From DQG towards DQG+T1+T2, one inequality at a time: chlorobenzene (C₆H₅Cl), (8e, 7o)

The model geometry is planar C2v, with these bond lengths in Å: C1–Cl 1.73; C1–C2, C1–C6 1.39; C2–C3, C5–C6 1.38; C3–C4, C4–C5 1.38; C2–H1, C6–H5 1.08; C3–H2, C5–H4 1.08; C4–H3 1.08. Angles: C6–C1–C2 121°, C3–C2–C1 119°, H1–C2–C1 120°, H2–C3–C2 119°. H is the Coulomb Hamiltonian of 8 electrons in the 7 natural orbitals of a ¹A₁ CASSCF/6-31G solution, with 25 inner orbitals (15 a₁, 1 b₁, 9 b₂) kept full. This finite model is defined by its integrals in double precision, and its lower bounds say nothing about the continuum.

Orbitals (C2v labels; main atomic weights):
1 (b₁): Cl 3pπ
2 (b₁): π(C–C); C3/C5 2p 34%, C2/C6 2p 32%, C4 2p 17%
3 (a₂): π(C2–C3, C5–C6); C2/C6 2p 51%, C3/C5 2p 49%
4 (b₁): π(C–C); C1 2p 34%, C4 2p 32%, C2/C6 2p 17%
5 (b₁): π*(C–C); C1 2p 33%, C4 2p 32%, C2/C6 2p 18%
6 (a₂): π*(C2–C3, C5–C6); C3/C5 2p 51%, C2/C6 2p 49%
7 (b₁): π*(C–C); C3/C5 2p 35%, C2/C6 2p 32%, C4 2p 18%

The determinant Φ with occupations |2222000⟩ lies at −689.4971 hartree. E is H's lowest singlet eigenvalue, in millihartree (mEh) from there, and −E will be called the correlation energy. Starting from the DQG lower bound, how much does each short violated inequality of type T1 or T2 buy?

Energy bounds are rounded outwards (lower ones down, upper ones up). The gaps and percentages that follow come from the printed numbers.

⟨H⟩ is linear in the one- and two-electron density matrices (the moments), so its minimum under conditions that every state obeys is a lower bound, here certified in interval arithmetic. The minimizing moments are called the optimum. With annihilators a, occupations n = a†a and their total N, ⟨B†B⟩ ≥ 0 for any linear combination B of monomials aa (D), a†a† (Q) or a†a (G). For aaa (T1) or a†aa (T2), the three-electron terms cancel in ⟨B†B + BB†⟩ ≥ 0. The moments are spin-invariant, and obey the sum rules ⟨X(N − 8)⟩ = ⟨XS_z⟩ = 0 for X = 1 or a†a.

Full CI (260 ¹A₁ functions) gives a state Ψ with the leading weights |2222000⟩ 0.880, |2211110⟩ 0.033, |2220200⟩ 0.023, |2202020⟩ 0.022, |2121101⟩ 0.014, |2112011⟩ 0.014 and occupations 2.000, 1.959, 1.898, 1.895, 0.106, 0.103, 0.039. Ψ proves E ≤ −77.588 and is numerically exact, so a lower bound's gap to that is its own slack. DQG gives E ≥ −90.01, a gap of 16% of the correlation energy, and DQG+T1+T2 gives E ≥ −78.065 (0.61%, in 1.8 s). Each step below finds a few monomials that expose a violation in the last optimum, imposes the condition on all their combinations (a small block of its matrix), and minimizes again. Progress is given as a share of the way from DQG to DQG+T1+T2. Moments are uncertified, and those of the DQG optimum include the occupations 2.000, 1.948, 1.888, 1.886, 0.115, 0.113, 0.051.

Step 1. The optimum violates T2 on orbitals 4 [π(C–C)], 6 [π*(C2–C3, C5–C6)] and 7 [π*(C–C)]. For B = a†₆↓a₇↑a₄↑ (braces are anticommutators), {B†, B} = n₄↑(1−n₆↓)n₇↑ + (1−n₄↑)n₆↓(1−n₇↑) = n₆↓ − n₄↑n₆↓ + n₄↑n₇↑ − n₆↓n₇↑ has the mean 0.008 in Ψ, but −0.005 in that optimum. Then E ≥ −89.88, up by 0.13, and 1.1% of the way.

Step 2. The optimum violates T2 on orbitals 2, 4 [π(C–C)] and 6 [π*(C2–C3, C5–C6)]. Take B₁ = a†₂↓a₆↑a₄↑ and B₂ = a†₄↓a₆↑a₂↑.
rounded mean of | Ψ | after step 1
{B₁†, B₁} = (1−n₂↓)n₄↑n₆↑ + n₂↓(1−n₄↑)(1−n₆↑) = n₂↓ − n₂↓n₄↑ − n₂↓n₆↑ + n₄↑n₆↑ | 0.030 | 0.031
{B₂†, B₂} = n₂↑(1−n₄↓)n₆↑ + (1−n₂↑)n₄↓(1−n₆↑) | 0.009 | −0.002
{B₁†, B₂} = −[n₆↑ + (1−n₆↑)]a†₄↑a†₄↓a₂↓a₂↑ = −a†₄↑a†₄↓a₂↓a₂↑ | −0.009 | −0.016
The last column's −0.002 for B₂ is already impossible, and the cross term makes it worse. For B = B₁ + 2B₂, ⟨B†B + BB†⟩ = 0.031 − 4×0.002 − 4×0.016 = −0.041, against 0.030 in Ψ. Then E ≥ −89.46, up by 0.42, and 4.6% of the way.

Step 3. The optimum violates T2 on orbitals 4 [π(C–C)], 6 [π*(C2–C3, C5–C6)] and 7 [π*(C–C)]. Take B₁ = a†₇↓a₆↑a₄↑ and B₂ = a†₆↓a₇↑a₄↑.
rounded mean of | Ψ | after step 2
{B₁†, B₁} = n₄↑n₆↑(1−n₇↓) + (1−n₄↑)(1−n₆↑)n₇↓ = n₇↓ + n₄↑n₆↑ − n₄↑n₇↓ − n₆↑n₇↓ | 0.029 | 0.026
{B₂†, B₂} = n₄↑(1−n₆↓)n₇↑ + (1−n₄↑)n₆↓(1−n₇↑) | 0.008 | 0.000
{B₁†, B₂} = −[n₄↑ + (1−n₄↑)]a†₆↑a†₆↓a₇↓a₇↑ = −a†₆↑a†₆↓a₇↓a₇↑ | −0.008 | −0.014
In the last column B₂ has a mean square of about zero, which by Cauchy–Schwarz leaves no room for such a cross term. For B = B₁ + 2B₂, ⟨B†B + BB†⟩ = 0.026 + 4×0.000 − 4×0.014 = −0.030, against 0.029 in Ψ. Then E ≥ −89.26, up by 0.20, and 6.3% of the way.

Step 4. The optimum violates T2 on orbitals 3 [π(C2–C3, C5–C6)] and 5, 7 [π*(C–C)]. For B = a†₅↓a₇↑a₃↑, {B†, B} = n₃↑(1−n₅↓)n₇↑ + (1−n₃↑)n₅↓(1−n₇↑) = n₅↓ − n₃↑n₅↓ + n₃↑n₇↑ − n₅↓n₇↑ has the mean 0.008 in Ψ, but −0.004 in that optimum. Then E ≥ −89.19, up by 0.07, and 6.9% of the way.

Step 5. The optimum violates T2 on orbitals 2 [π(C–C)], 3 [π(C2–C3, C5–C6)] and 5 [π*(C–C)]. Take B₁ = a†₂↓a₅↑a₃↑ and B₂ = a†₃↓a₅↑a₂↑.
rounded mean of | Ψ | after step 4
{B₁†, B₁} = (1−n₂↓)n₃↑n₅↑ + n₂↓(1−n₃↑)(1−n₅↑) = n₂↓ − n₂↓n₃↑ − n₂↓n₅↑ + n₃↑n₅↑ | 0.029 | 0.028
{B₂†, B₂} = n₂↑(1−n₃↓)n₅↑ + (1−n₂↑)n₃↓(1−n₅↑) | 0.009 | −0.001
{B₁†, B₂} = −[n₅↑ + (1−n₅↑)]a†₃↑a†₃↓a₂↓a₂↑ = −a†₃↑a†₃↓a₂↓a₂↑ | −0.009 | −0.015
The last column's −0.001 for B₂ is already impossible, and the cross term makes it worse. For B = B₁ + 2B₂, ⟨B†B + BB†⟩ = 0.028 − 4×0.001 − 4×0.015 = −0.036, against 0.029 in Ψ. Then E ≥ −88.88, up by 0.31, and 9.5% of the way.

Step 6. The optimum violates T2 on orbitals 3 [π(C2–C3, C5–C6)] and 5, 7 [π*(C–C)]. Take B₁ = a†₇↓a₅↑a₃↑ and B₂ = a†₅↓a₇↑a₃↑.
rounded mean of | Ψ | after step 5
{B₁†, B₁} = n₃↑n₅↑(1−n₇↓) + (1−n₃↑)(1−n₅↑)n₇↓ = n₇↓ + n₃↑n₅↑ − n₃↑n₇↓ − n₅↑n₇↓ | 0.030 | 0.028
{B₂†, B₂} = n₃↑(1−n₅↓)n₇↑ + (1−n₃↑)n₅↓(1−n₇↑) | 0.008 | 0.001
{B₁†, B₂} = −[n₃↑ + (1−n₃↑)]a†₅↑a†₅↓a₇↓a₇↑ = −a†₅↑a†₅↓a₇↓a₇↑ | −0.008 | −0.015
In the last column the cross term's size exceeds the Cauchy–Schwarz limit √(0.028×0.001) = 0.005. For B = B₁ + 2B₂, ⟨B†B + BB†⟩ = 0.028 + 4×0.001 − 4×0.015 = −0.028, against 0.030 in Ψ. Then E ≥ −88.68, up by 0.20, and 11% of the way.

Step 7. The optimum violates T1 on orbitals 3 [π(C2–C3, C5–C6)], 4 [π(C–C)], 5 [π*(C–C)], 6 [π*(C2–C3, C5–C6)] and 7 [π*(C–C)]. Take B₁ = a₇↓a₇↑a₄↑, B₂ = a₆↑a₅↓a₃↑ and B₃ = a₅↓a₅↑a₄↑, with {B₁†, B₂} = 0.
rounded mean of | Ψ | after step 6
{B₁†, B₁} = n₄↑n₇↑n₇↓ + (1−n₄↑)(1−n₇↑)(1−n₇↓) = 1 − n₄↑ − n₇↑ − n₇↓ + n₄↑n₇↑ + n₄↑n₇↓ + n₇↑n₇↓ | 0.0452 | 0.0413
{B₂†, B₂} = n₃↑n₅↓n₆↑ + (1−n₃↑)(1−n₅↓)(1−n₆↑) | 0.0259 | 0.0243
{B₃†, B₃} = n₄↑n₅↑n₅↓ + (1−n₄↑)(1−n₅↑)(1−n₅↓) | 0.0051 | 0.0031
{B₁†, B₃} = [n₄↑ + (1−n₄↑)]a†₇↑a†₇↓a₅↓a₅↑ = a†₇↑a†₇↓a₅↓a₅↑ | 0.0081 | 0.0131
{B₂†, B₃} = −[n₅↓ + (1−n₅↓)]a†₃↑a†₆↑a₅↑a₄↑ = −a†₃↑a†₆↑a₅↑a₄↑ | −0.0062 | −0.0105
For B = B₁ − B₂ − 2B₃, the last column gives ⟨B†B + BB†⟩ = 0.0413 + 0.0243 + 4×0.0031 − 4×0.0131 − 4×0.0105 = −0.0164, against 0.0343 in Ψ. Then E ≥ −88.50, up by 0.18, and 13% of the way.

Step 8. The optimum violates T1 on orbitals 2 [π(C–C)], 3 [π(C2–C3, C5–C6)], 4 [π(C–C)], 5 [π*(C–C)], 6 [π*(C2–C3, C5–C6)] and 7 [π*(C–C)]. Take B₁ = a₇↑a₄↑a₂↓, B₂ = a₅↑a₄↓a₄↑ and B₃ = a₆↑a₄↑a₃↓.
rounded mean of | Ψ | after step 7
{B₁†, B₁} = n₂↓n₄↑n₇↑ + (1−n₂↓)(1−n₄↑)(1−n₇↑) = 1 − n₂↓ − n₄↑ − n₇↑ + n₂↓n₄↑ + n₂↓n₇↑ + n₄↑n₇↑ | 0.0087 | 0.0086
{B₂†, B₂} = n₄↑n₄↓n₅↑ + (1−n₄↑)(1−n₄↓)(1−n₅↑) | 0.0052 | 0.0062
{B₃†, B₃} = n₃↓n₄↑n₆↑ + (1−n₃↓)(1−n₄↑)(1−n₆↑) | 0.0057 | 0.0039
{B₁†, B₂} = −[n₄↑ + (1−n₄↑)]a†₂↓a†₇↑a₅↑a₄↓ = −a†₂↓a†₇↑a₅↑a₄↓ | 0.0037 | 0.0068
{B₁†, B₃} = [n₄↑ + (1−n₄↑)]a†₂↓a†₇↑a₆↑a₃↓ = a†₂↓a†₇↑a₆↑a₃↓ | 0.0037 | 0.0055
{B₂†, B₃} = −[n₄↑ + (1−n₄↑)]a†₄↓a†₅↑a₆↑a₃↓ = −a†₄↓a†₅↑a₆↑a₃↓ | −0.0014 | −0.0030
For B = B₁ − B₂ − B₃, the last column gives ⟨B†B + BB†⟩ = 0.0086 + 0.0062 + 0.0039 − 2×0.0068 − 2×0.0055 − 2×0.0030 = −0.0119, against 0.0020 in Ψ. Then E ≥ −87.46, up by 1.04, and 21% of the way.

Some later steps, taken in the same way:
step | type | the block's lowest eigenvalue | E ≥ | of the way | gap over −E
10 | T2 | −0.0040 | −86.95 | 26% | 12%
15 | T1 | −0.0031 | −86.02 | 33% | 11%
20 | T1 | −0.00097 | −85.20 | 40% | 9.8%
30 | T2 | −0.0016 | −84.85 | 43% | 9.4%
40 | T1 | −0.0011 | −84.20 | 49% | 8.5%

At step 10, withdrawing the block of step 1, 2, 3, 4, 5, 6, 7 or 8 would cost under 0.01, 0.24, under 0.01, under 0.01, under 0.01, under 0.01, 0.17 or 1.30 mEh. After step 40, the whole matrices still have an eigenvalue of −0.0056 in T1 and −0.0083 in T2.